Nucleation of superconductivity at a surface in a reversing magnetic field

The linearized Ginzburg–Landau operator H = −∂²/∂x² + (−i∂/∂y − A(x))² + V(x) acts in the continuum half-plane, with ∂ψ/∂x = 0 at x = 0. The field B = A′ is 0.5 for 0 < x < 1.5, −1 for 1.5 < x < 3 and 1 for x > 3, and A(0) = 0. V is 0.5 for 0 < x < 1.5, and otherwise 0. Enclose E, the bottom of the spectrum.

Bounds are rounded outwards (lower ones down, upper ones up), and the least values of G and the parabolas' minima are rounded down. Gaps come from the printed numbers.

Here A = ½x, −x + 2.25 and x − 3.75 in turn. For ψ = e^(iky)f(x), the potential for f is (A − k)² + V, with lowest level E(k).

From above, take f = 55 + 12x − 4x² on 0 < x < 5.5, and 0 elsewhere.
x | ∫f² | ∫f′² | ∫Af² | ∫A²f²
0 to 1.5 | 55923/10 | 72 | 175923/80 | 1254681/1120
1.5 to 3 | 55923/10 | 72 | 4077/20 | 1153107/1120
3 to 5.5 | 18875/6 | 3880/3 | −875/6 | 560375/672
The best k is ⟨A⟩ ≈ 0.1575, with energy 0.1003 + 0.2082 − 0.0248 + 0.1951 (the last from V), so E ≤ 0.479.

At k = 0.1, for any continuous F, expanding ∫(f′ + Ff)² ≥ 0 bounds E(k) by the least of G = F′ − F² + (A − 0.1)² + V.
x | F | G | least
0 to 0.5 | −0.2x | 0.31 − 0.1x + 0.21x² | 0.298
0.5 to 1 | −0.2x | 0.31 − 0.1x + 0.21x² | 0.312
1 to 1.5 | 0.12 − 0.32x | 0.1756 − 0.0232x + 0.1476x² | 0.300
1.5 to 2 | −0.84 + 0.32x | 4.2369 − 3.7624x + 0.8976x² | 0.302
2 to 2.5 | −0.84 + 0.32x | 4.2369 − 3.7624x + 0.8976x² | 0.294
2.5 to 3 | −0.54 + 0.2x | 4.5309 − 4.084x + 0.96x² | 0.320
3 to 3.5 | −0.54 + 0.2x | 14.7309 − 7.484x + 0.96x² | 0.296
3.5 to 4 | −1.24 + 0.4x | 13.6849 − 6.708x + 0.84x² | 0.292
4 to 4.5 | −1.24 + 0.4x | 13.6849 − 6.708x + 0.84x² | 0.292
above 4.5 | −3.94 + x | 0.2989 + 0.18x | 1.108
The boundary term has the right sign, as F(0) = 0 ≥ 0, so E(0.1) ≥ 0.292, against an uncertified estimate of 0.453.

Outside −3.25 ≤ k ≤ 3.25, |A − k| ≥ 2.5 for 0 ≤ x ≤ 3. Any zero of A − k then has 2.5 magnetic lengths of uniform field on each side. Cut out with Neumann ends, that oscillator starts above 0.98|B|, and the potential is higher everywhere else, so E(k) ≥ 0.98. In between, E(k) − k² is a minimum of functions linear in k, so it's concave and lies above its chords. Fine step potentials bound E(k) at each node:
k | E(k) ≥ | parabola below E back to the last node (rounded) | its minimum
−3.25 | 9.463 | – | –
−0.6 | 0.796 | k² + 0.5794k + 0.7837 | 0.796 at −0.6
0 | 0.463 | k² + 0.0450k + 0.4630 | 0.462 at −0.02
0.14 | 0.452 | k² − 0.2186k + 0.4630 | 0.451 at 0.11
0.3 | 0.470 | k² − 0.3275k + 0.4783 | 0.451 at 0.16
1 | 0.922 | k² − 0.6543k + 0.5763 | 0.469 at 0.33
2.1 | 0.999 | k² − 3.0300k + 2.9520 | 0.656 at 1.52
3.25 | 0.999 | k² − 5.3500k + 7.8240 | 0.668 at 2.68
The weakest stretch, 0 to 0.14, gives E ≥ 0.451.

Finite elements at k = 0.135 give E ≤ 0.452428. Adding nodes where the bound is weakest, with each E(k) bounded to five places:
nodes | weakest k | lower | gap/max abs(B) | seconds
2 | 0.65 | −5.8 | 6.3 | 0.5
4 | 2.11 | −0.31 | 0.76 | 0.9
7 | 0.14 | 0.4444 | 0.0080 | 1
11 | 0.13 | 0.452374 | 5.4e-5 | 2
With 11 nodes, the parabolas stay above the unrounded upper bound outside [0.11, 0.17], so any minimizing k lies there.

At k = 0.135, ⟨x⟩ ≈ 2.17, ⟨(A − k)²⟩ ≈ 0.200 and E″ ≈ 1.3, and the regions hold 0.3256, 0.4078 and 0.2666 of the state (uncertified). The band dips at least 0.547 below the bulk Landau level 1.